Quantum Max Cut on a 4-regular graph with 10 vertices and 20 edges

On 10 qubits, hᵢⱼ = (1 − SWAPᵢⱼ)/2 projects on a singlet. Bound the top eigenvalue λ of Σ hᵢⱼ over the 20 edges 1–2, 1–3, 1–5, 1–9, 2–3, 2–4, 2–7, 3–4, 3–7, 4–5, 4–9, 5–6, 5–10, 6–7, 6–8, 6–10, 7–8, 8–9, 8–10, 9–10.

Bounds are rounded outwards (lower ones down, upper ones up). Percentages come from the printed bounds, and the share of λ that the matching achieves is rounded down.

Any state's score bounds λ from below. A maximum cut, {1,4,7,8,10} | {2,3,5,6,9}, misses 2–3, 5–6, 7–8, 8–10, and scores 16/2 as a product state. Singlets on the matching 1–9, 2–7, 3–4, 5–10, 6–8 leave 1/4 on the other edges, and score 5 + 15/4 = 8.75.

From above, a star of d edges has Σh ≤ (d+1)/2, so the positive parts of 2⟨h⟩ − 1 form a fractional matching. Its dual, yᵢ + yⱼ ≥ 1 with y = 1/2 on every vertex, gives λ ≤ (20 + 5)/2 = 12.5.

Squares of Hermitian operators are nonnegative, and expand by h² = h and {hᵢⱼ, hᵢₖ} = (hᵢⱼ + hᵢₖ − hⱼₖ)/2. Images are under the 8 symmetries generated by (5 9)(6 8), (2 3) and (1 4).
  (5 − 2(h₁,₂ + h₁,₃ + h₁,₅ + h₁,₉))² = 25 − 10(h₁,₂ + h₁,₃ + h₁,₅ + h₁,₉) − 2(h₂,₃ + h₂,₅ + h₂,₉ + h₃,₅ + h₃,₉ + h₅,₉), weight 3, 2 images
  (3 − 2(h₂,₃ + h₂,₇ + h₃,₇))² = 9 − 6(h₂,₃ + h₂,₇ + h₃,₇), weight 5
  (3 − 2(h₅,₆ + h₅,₁₀ + h₆,₁₀))² = 9 − 6(h₅,₆ + h₅,₁₀ + h₆,₁₀), weight 5, 2 images
  (3 − 2(h₆,₇ + h₆,₈ + h₇,₈))² = 9 − 6(h₆,₇ + h₆,₈ + h₇,₈), weight 5
The weighted sum is ≥ 0, with constant 2×3×25 + 5×9 + 2×5×9 + 5×9 = 330. Dropping non-edges, each coefficient of −h should reach 30:
  1–2, 1–3, 2–4, 3–4: 3×10 = 30
  1–5, 1–9, 4–5, 4–9: 3×10 = 30
  2–3: 2×3×2 + 5×6 = 42
  2–7, 3–7: 5×6 = 30
  5–6, 8–9: 5×6 = 30
  5–10, 9–10: 5×6 = 30
  6–7, 7–8: 5×6 = 30
  6–8: 5×6 = 30
  6–10, 8–10: 5×6 = 30
So λ ≤ 330/30 = 11.

Diagonalization certifies 10.44181 ≤ λ ≤ 10.44182. Measured from the lower end, the stars are 20% off and these squares 5.3%. At level k of a hierarchy, a semidefinite program finds the best sum of squares of degree-k polynomials in Paulis or swaps:
  Pauli level 1 (20 moments): λ ≤ 14.5991, 40% off
  swap level 1 (188 moments): λ ≤ 10.5525, 1.1% off
  Pauli level 2 (188 moments): λ ≤ 10.4678, 0.25% off
  swap level 1 plus products of two edges (656 moments, 0.9 s): λ ≤ 10.44182, <0.001% off

Uncertified ⟨h⟩ at swap level 1 (in brackets, the top eigenstate), for one edge of each symmetry class: 0.61 (0.62) on 1–2, 0.58 (0.58) on 1–5, 0.07 (0.00) on 2–3, 0.67 (0.72) on 2–7, 0.45 (0.37) on 5–6, 0.63 (0.70) on 5–10, 0.38 (0.27) on 6–7, 0.74 (0.93) on 6–8, 0.36 (0.28) on 6–10.

Total spin 5 scores 0. For each lower total spin S, the top eigenvalue, and its bound from swap level 1 with ⟨hS²⟩ = S(S+1)⟨h⟩ imposed:
  S = 4, irrep [9,1], dimension 10 − 1 = 9: x/2 ≈ 3.483, where x⁴ − 17x³ + 99x² − 228x + 176 = 0; bound 3.513
  S = 3, irrep [8,2], dimension 45 − 10 = 35: 6.300; bound 6.498
  S = 2, irrep [7,3], dimension 120 − 45 = 75: 8.507; bound 8.684
  S = 1, irrep [6,4], dimension 210 − 120 = 90: 9.927; bound 10.075
  S = 0, irrep [5,5], dimension 252 − 210 = 42: 10.442; bound 10.544
Only S = 0 has a bound reaching λ.

By the printed squares alone, the matching achieves 8.75/11 ≥ 79.5% of λ.